Density-matrix conditions for a seven-site cluster with 10 bonds in the Hubbard model

The seven sites have one orbital each, and the 10 bonds are 1–2–3–4–5–6, 1–3, 2–5, 2–6, 3–7 and 4–7. The Hamiltonian is H = −t Σ hᵢⱼ + U Σ nᵢ↑nᵢ↓, where hᵢⱼ = Σσ (c†ᵢσ cⱼσ + h.c.) hops along a bond. Here t = −1 and U = 2, so energies are in units of |t|.

We bound E₀, the lowest energy of this finite lattice model with seven electrons and any spin, by minimizing ⟨H⟩ under conditions that every two-electron density matrix obeys. The dual solutions are verified in interval arithmetic.

Bounds are rounded outwards (lower ones down, upper ones up, after a tiny safety margin that can shift even round values). Gaps, gains and their percentages come from the printed numbers.

The one-electron levels are −2, −1.414, −1.316, −0.579, 0.865, 1.414 and 3.030, so seven free electrons leave an open shell, with one in the orbital at −0.579. The best determinant found gives E₀ ≤ −6.662 and a Lanczos vector of spin 1/2 over 1225 determinants gives E₀ ≤ −7.003, a correlation energy of 0.341.

Averaged over spin rotations and the symmetry (2↔3, 4↔5, 6↔7), the one- and two-electron density matrices have 353 distinct entries, which fix ⟨H⟩ and are tied by ⟨Σnᵢ⟩ = 7 and ⟨c†c(Σnᵢ − 7)⟩ = 0. Condition D asks for ⟨A†A⟩ ≥ 0 for every combination A of products cc, which gives blocks of 28 singlet and 21 triplet pairs. Alone, it lets all 21 electron pairs take the ground state of two electrons with the one-body terms divided by 6. That energy is at least −0.5514 for a singlet and −0.5691 for a triplet, so E₀ ≥ 21×(−0.5691) = −11.9511. This puts 3.50 electrons in one orbital.

Q does the same for c†c†, and G for c†c less a constant, with 49 charge and 49 spin operators. T1 and T2 ask for ⟨A†A + AA†⟩ ≥ 0 with A made of ccc or of c†cc, in which three-electron terms cancel; T2 has 343 spin-½ and 147 spin-3/2 operators. Symmetry splits the blocks further.

conditions | largest block | seconds | E₀ ≥ | gap/correlation energy
DQ | 16 | 0.08 | −7.779 | 228%
DG | 25 | 0.2 | −7.241 | 70%
DQG | 25 | 0.2 | −7.193 | 56%
DQG + T1 | 56 | 0.4 | −7.074 | 21%
DQG + T2 terms within a bond | 34 | 0.2 | −7.193 | 56%
DQG + T2 terms on any two sites | 67 | 0.3 | −7.135 | 39%
DQG + T1 + T2 | 172 | 4.2 | −7.038 | 10%
DQG at Sᶻ = ½, without the spin average | 49 | 1.9 | −7.114 | 33%

The optima found violate the missing conditions by these lowest eigenvalues, for A with a unit vector of coefficients over distinct products of spin orbitals.

optimum | Q (singlet, triplet) | G (charge, spin) | T1 (spin ½, 3/2) | T2 (spin ½, 3/2)
D | −2.5, −0.75 | −8.8, −1.8 | −2.5, −0.75 | −8.8, −1.8
DQ | imposed | −0.15, −0.14 | −0.074, −0.041 | −0.22, −0.18
DG | −0.082, −0.0047 | imposed | −0.090, −0.016 | −0.14, −0.028
DQG | imposed | imposed | −0.025, −0.012 | −0.040, −0.023
DQG + T1 | imposed | imposed | imposed | −0.0079, −0.0061

A most violated T2 operator at the DQG optimum has 0.2%, 46.9% and 52.9% of its weight on one, two and three sites. Of the 0.155 that T1 and T2 gain together, T1 alone brings 77% and T2 within bonds 0%. Taking one block out of DQG lowers its unrounded bound by 0.162 for G's spin block, 0.045 for Q's singlets, 0.041 for D's singlets, 0.033 for G's charge block and 0.003 for D's triplets, and by under 0.001 for Q's triplets. Some of the uncertified optimal moments compare with the symmetry-averaged trial state's as follows.

moment | DQ | DQG | all five | trial state
⟨n₁⟩ | 1.002 | 1.007 | 1.012 | 1.015
⟨n₂⟩ | 1.078 | 1.094 | 1.099 | 1.102
⟨n₄⟩ | 0.942 | 0.936 | 0.931 | 0.928
⟨n₆⟩ | 0.979 | 0.967 | 0.965 | 0.962
⟨n₁↑n₁↓⟩ | 0.113 | 0.169 | 0.184 | 0.192
⟨n₂↑n₂↓⟩ | 0.168 | 0.229 | 0.251 | 0.259
⟨n₄↑n₄↓⟩ | 0.084 | 0.138 | 0.157 | 0.162
⟨n₆↑n₆↓⟩ | 0.088 | 0.127 | 0.144 | 0.147
⟨h₁₂⟩ | −1.127 | −1.147 | −1.165 | −1.178
⟨h₂₃⟩ | −0.641 | −0.668 | −0.666 | −0.664
⟨h₂₅⟩ | −0.644 | −0.705 | −0.697 | −0.699
⟨h₂₆⟩ | −1.070 | −1.048 | −1.065 | −1.068
⟨h₄₅⟩ | −1.125 | −1.123 | −1.163 | −1.173
⟨S₁·S₂⟩ | −0.327 | −0.200 | −0.192 | −0.190
⟨S₂·S₃⟩ | −0.081 | −0.054 | −0.043 | −0.037
⟨S₂·S₅⟩ | −0.099 | −0.073 | −0.057 | −0.054
⟨S₂·S₆⟩ | −0.327 | −0.183 | −0.167 | −0.161
natural occupation 3 | 1.928 | 1.933 | 1.943 | 1.954
natural occupation 4 | 1.016 | 1.013 | 1.011 | 1.002
natural occupation 5 | 0.072 | 0.069 | 0.058 | 0.051

As U varies, the first three rungs give these lower bounds.

U | best determinant | trial spin | E₀ ≤ | DQ | DG | DQG | last gap/correlation energy
−4 | −17.171 | 1/2 | −18.301 | −84.001 | −19.502 | −19.451 | 102%
1 | −8.341 | 1/2 | −8.427 | −8.702 | −8.496 | −8.479 | 60%
2 | −6.662 | 1/2 | −7.003 | −7.779 | −7.241 | −7.193 | 56%
4 | −3.687 | 1/2 | −4.759 | −6.522 | −5.426 | −5.326 | 53%
8 | −1.772 | 1/2 | −2.543 | −5.055 | −3.470 | −3.346 | 104%
16 | −0.877 | 1/2 | −1.291 | −3.590 | −1.942 | −1.858 | 137%